Casimir bounds for Mn₆Cr as a centred wheel with 6 spokes

Sites 1…6 are Mn²⁺ (s = 5/2); site 7 is Cr³⁺ (s = 3/2). H = Σ J Sᵢ·Sⱼ over 12 bonds (model values, cm⁻¹):
J = 20 on 1–2, 1–6, 2–3, 3–4, 4–5, 5–6
J = 10 on 1–7, 2–7, 3–7, 4–7, 5–7, 6–7
Bound E₀, the lowest of its 186,624 energies, by splitting H into solvable pieces.

Bounds are rounded outwards (lower ones down, upper ones up). Gaps, the slack and its shares come from the printed numbers.

If H is a sum of pieces, E₀ is at least the sum of their lowest eigenvalues. S(A) sums the spins on the sites A, so S(A)² = Σ s(s+1) + 2Σ Sᵢ·Sⱼ. Two such spins of sizes a and b, coupled to c (written a ⊗ b → c), have S(A)·S(B) = [c(c+1) − a(a+1) − b(b+1)]/2. Images are under the 12 symmetries generated by (2 6)(3 5) and (1 2 3 4 5 6).

Minimizing each bond, E₀ ≥ −6×20×(5/2)×(5/2 + 1) − 6×10×(3/2)×(5/2 + 1) = −1365. That would need S₇·S(1…6) = −6×5.25 = −31.5, below its minimum −24.

A star is a site with some of its neighbours. A linear program shares the couplings among stars:
  10 S₁·S(2,6,7) ≥ −10×(5/2)×(13/2 + 1) = −187.5; likewise S₂·S(1,3,7), S₃·S(2,4,7), S₄·S(3,5,7), S₅·S(4,6,7) and S₆·S(1,5,7)
Pairs in several pieces get their full J: 2×10 = 20 on 1–2 (and pairs equivalent by symmetry). So E₀ ≥ −6×187.5 = −1125. No weights do better: ⟨Sᵢ·Sⱼ⟩ = −7.5 on 1–2, 1–6, 2–3, 3–4, 4–5, 5–6; −3.75 on 1–7, 2–7, 3–7, 4–7, 5–7, 6–7 obeys all such inequalities at this energy. But it makes S(1,2,7)² = 21.25 + 2×(−7.5 − 2×3.75) = −8.75, below its minimum 0.75.

Adding triangles:
  7.5 S₁·S(2,6) ≥ −7.5×(5/2)×(5 + 1) = −112.5; likewise S₂·S(1,3), S₃·S(2,4), S₄·S(3,5), S₅·S(4,6) and S₆·S(1,5)
  2.5 S(1,2,7)² ≥ 2.5×(1/2)×(3/2) = 1.875; likewise S(1,6,7)², S(2,3,7)², S(3,4,7)², S(4,5,7)² and S(5,6,7)²
Pairs in several pieces get their full J: 2×7.5 + 5 = 20 on 1–2; 2×5 = 10 on 1–7 (and pairs equivalent by symmetry). Subtract the squares' s(s+1) terms, 30×8.75 + 15×3.75 = 318.75. So E₀ ≥ −6×112.5 + 6×1.875 − 318.75 = −982.5. Bicliques such as S(1,3)·S(2,7) gain nothing.

S(A)², S(B)² and S(A)·S(B) commute, so mixed pieces are solvable too, bonded or not:
  1.4 S(1,3)·S(2,4,5,6,7) − 1.4 S(1,3)² + 0.7 S(2,4,5,6,7)² is least at 5 ⊗ 11/2 → 1/2: 1.4×(−32.5) − 1.4×30 + 0.7×35.75 = −62.475 [6 images]
  1.6 S₇·S(1…6) + 1.6 S(1…6)² is least at 3/2 ⊗ 1 → 1/2: 1.6×(−2.5) + 1.6×2 = −0.8
  −5.8 S₁·S(3,4,5) + 2.1 S(3,4,5)² is least at 5/2 ⊗ 5/2 → 5: −5.8×6.25 + 2.1×8.75 = −17.875 [6 images]
Pairs in several pieces get their full J: 2×4.2 + 3.2 + 6×1.4 = 20 on 1–2; 4.2 + 3.2 + 5×1.4 − 2.8 − 2×5.8 = 0 on 1–3; 3.2 + 6×1.4 − 2×5.8 = 0 on 1–4; 1.6 + 6×1.4 = 10 on 1–7 (and pairs equivalent by symmetry). Subtract the squares' s(s+1) terms, 47.4×8.75 + 4.2×3.75 = 430.5. So E₀ ≥ −6×62.475 − 0.8 − 6×17.875 − 430.5 = −913.4.

Any state's mean energy bounds E₀ from above. A collinear state with 2, 4, 6 down frustrates 1–7, 3–7, 5–7 and gives −6×125 − 3×37.5 + 3×37.5 = −750. In a coupled state Sᵢ acts as gᵢS(A) (projection theorem), with g = 1 at first. Joining A to B adds the energy K times the product S(A)·S(B), where K = Σ J gᵢgⱼ over the bonds between them:
  Align S(1,3) to 5: g = 1/2.
  Align S(4,6) to 5: g = 1/2.
  S(1,3) with S₂, 5 ⊗ 5/2 → 5/2: product (8.75 − 30 − 8.75)/2 = −15, K = 2×20×(1/2) = 20, energy −300; g scales by (30 − 15)/8.75 = 12/7 and −5/7.
  S(1,2,3) with S₅, 5/2 ⊗ 5/2 → 5: product (30 − 8.75 − 8.75)/2 = 6.25, K = 0, energy 0; g scales by 1/2 and 1/2.
  S(1,2,3,5) with S(4,6), 5 ⊗ 5 → 1: product (2 − 30 − 30)/2 = −29, K = 2×20×(3/7)×(1/2) + 2×20×(1/2)×(1/2) = 130/7, energy −3770/7; g scales by 1/2 and 1/2.
  S(1…6) with S₇, 1 ⊗ 3/2 → 1/2: product (0.75 − 2 − 3.75)/2 = −2.5, K = 2×10×(3/14) + 10×(−5/28) + 3×10×(1/4) = 10, energy −25.
So E₀ ≤ −300 − 3770/7 − 25 = −6045/7, with S = 1/2.

method | certified E₀ | relative gap to −889.86
12 bonds | ≥ −1365.00 | 53%
+ 81 stars | ≥ −1125.00 | 26%
+ 6 triangles | ≥ −982.50 | 10%
+ 6 bicliques | ≥ −982.50 | 10%
13 pieces as above | ≥ −913.40 | 2.6%
SDP, ⟨O†O⟩ ≥ 0 for O linear in the spins (4 moments, <0.1 s) | ≥ −1064.07 | 20%
SDP, O quadratic (34 moments, <0.1 s) | ≥ −892.58 | 0.31%
collinear | ≤ −750.00 | 16%
coupled | ≤ −863.57 | 3.0%
matrix-product state (54 multiplets kept, S = 1/2, 1 s) | ≤ −889.86 | 0

Uncertified ⟨Sᵢ·Sⱼ⟩, averaged over images, in the matrix-product state (coupled state in brackets): −7.21 (−6.99) on 1–2, −0.42 (−0.42) on 1–7. The last split's slack, −889.86 + 913.4 = 23.54, divides among its pieces by how far their means in that state (from unrounded correlations) exceed their minima:
piece | mean | minimum | share with images
−5.8 S₁·S(3,4,5) + 2.1 S(3,4,5)² | −15.5 | −17.875 | 61%
1.4 S(1,3)·S(2,4,5,6,7) − 1.4 S(1,3)² + 0.7 S(2,4,5,6,7)² | −60.93 | −62.475 | 39%
1.6 S₇·S(1…6) + 1.6 S(1…6)² | −0.8 | −0.8 | 0%